The curvature of the energy in N for the Bose–Hubbard model on a square pyramid

The bonds ⟨ij⟩ are 1–2, 1–4, 1–5, 2–3, 2–5, 3–4, 3–5, 4–5. N bosons have H = −Σ t(bᵢ†bⱼ + bⱼ†bᵢ) + Σ U nᵢ(nᵢ − 1)/2. With E(N) the lowest eigenvalue, is G = E(N + 1) + E(N − 1) − 2E(N) positive?
  (a) N = 2; t = 1; U = 3
  (b) N = 2; t = 1; U = 20

Bounds are rounded outwards (lower ones down, upper ones up). Percentages come from the rounded numbers as printed.

(a) Take N = 1. Use the symmetric wavefunction ψ of the N positions, labelled by the sites' occupations. A hop from a site with n bosons then carries a factor n. No off-diagonal element is positive, so by Perron–Frobenius some ground state is nonnegative and has every symmetry. Up to the site permutations (1 2 3 4) and (1 3), the amplitudes (with their weights) are ψ₁ on 10000 (4), ψ₂ on 00001 (1). The weight w counts the configurations that share an amplitude, times N!/Π nᵢ!. H is symmetric for the squared norm Σ wψ², and ⟨H⟩ = Σ wψ(Hψ)/Σ wψ². On the amplitudes, H acts as
  (Hψ)₁ = −2ψ₁ − ψ₂
  (Hψ)₂ = −4ψ₁
For any positive ψ, the lowest level is a weighted average of the entry-by-entry ratios Hψ/ψ, as the overlap of ψ with that nonnegative ground state shows. So the least ratio is a lower bound (Barta), while ⟨H⟩ is an upper bound. ψ = (17, 21) gives Hψ = (−55, −68), with ratios of about −3.24, −3.24. The least gives E(1) ≥ −68/21 ≥ −3.2381, and ⟨H⟩ = (−3740 − 1428)/(1156 + 441) = −5168/1597 ≤ −3.2360.

Take N = 2. The amplitudes (with their weights) are ψ₁ on 20000 (4), ψ₂ on 11000 (8), ψ₃ on 10100 (4), ψ₄ on 10001 (8), ψ₅ on 00002 (1). Now
  (Hψ)₁ = 3ψ₁ − 4ψ₂ − 2ψ₄
  (Hψ)₂ = −2ψ₁ − 2ψ₃ − 2ψ₄
  (Hψ)₃ = −4ψ₂ − 2ψ₄
  (Hψ)₄ = −ψ₁ − 2ψ₂ − ψ₃ − 2ψ₄ − ψ₅
  (Hψ)₅ = −8ψ₄ + 3ψ₅
ψ = (20, 28, 30, 34, 31) gives Hψ = (−120, −168, −180, −205, −179), with ratios of about −6, −6, −6, −6.03, −5.77. The least gives E(2) ≥ −205/34 ≥ −6.0295, and ⟨H⟩ = (−9600 − 37632 − 21600 − 55760 − 5549)/(1600 + 6272 + 3600 + 9248 + 961) ≤ −6.0025.

Take N = 3. The amplitudes (with their weights) are ψ₁ on 30000 (4), ψ₂ on 21000 (24), ψ₃ on 20100 (12), ψ₄ on 20001 (12), ψ₅ on 11100 (24), ψ₆ on 11001 (24), ψ₇ on 10101 (12), ψ₈ on 10002 (12), ψ₉ on 00003 (1). Now
  (Hψ)₁ = 9ψ₁ − 6ψ₂ − 3ψ₄
  (Hψ)₂ = −ψ₁ + ψ₂ − ψ₃ − ψ₄ − 2ψ₅ − 2ψ₆
  (Hψ)₃ = −2ψ₂ + 3ψ₃ − ψ₄ − 4ψ₅ − 2ψ₇
  (Hψ)₄ = −ψ₁ − 2ψ₂ − ψ₃ + 3ψ₄ − 4ψ₆ − 2ψ₈
  (Hψ)₅ = −2ψ₂ − 2ψ₃ − 2ψ₅ − 2ψ₆ − ψ₇
  (Hψ)₆ = −2ψ₂ − 2ψ₄ − 2ψ₅ − 2ψ₇ − 2ψ₈
  (Hψ)₇ = −2ψ₃ − 2ψ₅ − 4ψ₆ − 2ψ₈
  (Hψ)₈ = −2ψ₄ − 4ψ₆ − 2ψ₇ + ψ₈ − ψ₉
  (Hψ)₉ = −12ψ₈ + 9ψ₉
ψ = (10, 17, 19, 20, 25, 28, 30, 25, 18) gives Hψ = (−72, −138, −157, −165, −208, −234, −250, −205, −138), with ratios of about −7.2, −8.12, −8.26, −8.25, −8.32, −8.36, −8.33, −8.2, −7.67. The least gives E(3) ≥ −117/14 ≥ −8.3572, and ⟨H⟩ = (−2880 − 56304 − 35796 − 39600 − 124800 − 157248 − 90000 − 61500 − 2484)/(400 + 6936 + 4332 + 4800 + 15000 + 18816 + 10800 + 7500 + 324) ≤ −8.2807.

Hence G ≥ −8.3572 − 3.2381 − 2·(−6.0025) = 0.4097 and G ≤ −8.2807 − 3.236 − 2·(−6.0295) = 0.5423, a range of 27% of the uncertified numerical value 0.487. So G > 0, and at any chemical potential μ strictly between −2.7644 and −2.3547, E − μN is lower at N = 2 than at 1 or 3.

(b) Take N = 1. Up to the site permutations (1 2 3 4) and (1 3), the amplitudes (with their weights) are ψ₁ on 10000 (4), ψ₂ on 00001 (1). Now
  (Hψ)₁ = −2ψ₁ − ψ₂
  (Hψ)₂ = −4ψ₁
ψ = (17, 21) gives Hψ = (−55, −68), with ratios of about −3.24, −3.24. The least gives E(1) ≥ −68/21 ≥ −3.2381, and ⟨H⟩ = (−3740 − 1428)/(1156 + 441) = −5168/1597 ≤ −3.2360.

Take N = 2. The amplitudes (with their weights) are ψ₁ on 20000 (4), ψ₂ on 11000 (8), ψ₃ on 10100 (4), ψ₄ on 10001 (8), ψ₅ on 00002 (1). Now
  (Hψ)₁ = 20ψ₁ − 4ψ₂ − 2ψ₄
  (Hψ)₂ = −2ψ₁ − 2ψ₃ − 2ψ₄
  (Hψ)₃ = −4ψ₂ − 2ψ₄
  (Hψ)₄ = −ψ₁ − 2ψ₂ − ψ₃ − 2ψ₄ − ψ₅
  (Hψ)₅ = −8ψ₄ + 20ψ₅
ψ = (6, 23, 28, 27, 9) gives Hψ = (−26, −122, −146, −143, −36), with ratios of about −4.33, −5.30, −5.21, −5.30, −4. The least gives E(2) ≥ −122/23 ≥ −5.3044, and ⟨H⟩ = (−624 − 22448 − 16352 − 30888 − 324)/(144 + 4232 + 3136 + 5832 + 81) ≤ −5.2615.

Take N = 3. The amplitudes (with their weights) are ψ₁ on 30000 (4), ψ₂ on 21000 (24), ψ₃ on 20100 (12), ψ₄ on 20001 (12), ψ₅ on 11100 (24), ψ₆ on 11001 (24), ψ₇ on 10101 (12), ψ₈ on 10002 (12), ψ₉ on 00003 (1). Now
  (Hψ)₁ = 60ψ₁ − 6ψ₂ − 3ψ₄
  (Hψ)₂ = −ψ₁ + 18ψ₂ − ψ₃ − ψ₄ − 2ψ₅ − 2ψ₆
  (Hψ)₃ = −2ψ₂ + 20ψ₃ − ψ₄ − 4ψ₅ − 2ψ₇
  (Hψ)₄ = −ψ₁ − 2ψ₂ − ψ₃ + 20ψ₄ − 4ψ₆ − 2ψ₈
  (Hψ)₅ = −2ψ₂ − 2ψ₃ − 2ψ₅ − 2ψ₆ − ψ₇
  (Hψ)₆ = −2ψ₂ − 2ψ₄ − 2ψ₅ − 2ψ₇ − 2ψ₈
  (Hψ)₇ = −2ψ₃ − 2ψ₅ − 4ψ₆ − 2ψ₈
  (Hψ)₈ = −2ψ₄ − 4ψ₆ − 2ψ₇ + 18ψ₈ − ψ₉
  (Hψ)₉ = −12ψ₈ + 60ψ₉
ψ = (1, 6, 8, 6, 30, 29, 35, 9, 2) gives Hψ = (6, −25, −48, −35, −181, −172, −210, −38, 12), with ratios of about 6, −4.17, −6, −5.83, −6.03, −5.93, −6, −4.22, 6. The least gives E(3) ≥ −181/30 ≥ −6.0334, and ⟨H⟩ = (24 − 3600 − 4608 − 2520 − 130320 − 119712 − 88200 − 4104 + 24)/(4 + 864 + 768 + 432 + 21600 + 20184 + 14700 + 972 + 4) ≤ −5.9302.

Hence G ≥ −6.0334 − 3.2381 − 2·(−5.2615) = 1.2515 and G ≤ −5.9302 − 3.236 − 2·(−5.3044) = 1.4426, a range of 14% of the numerical value 1.353. So G > 0, and at any chemical potential μ strictly between −2.0234 and −0.7719, E − μN is lower at N = 2 than at 1 or 3.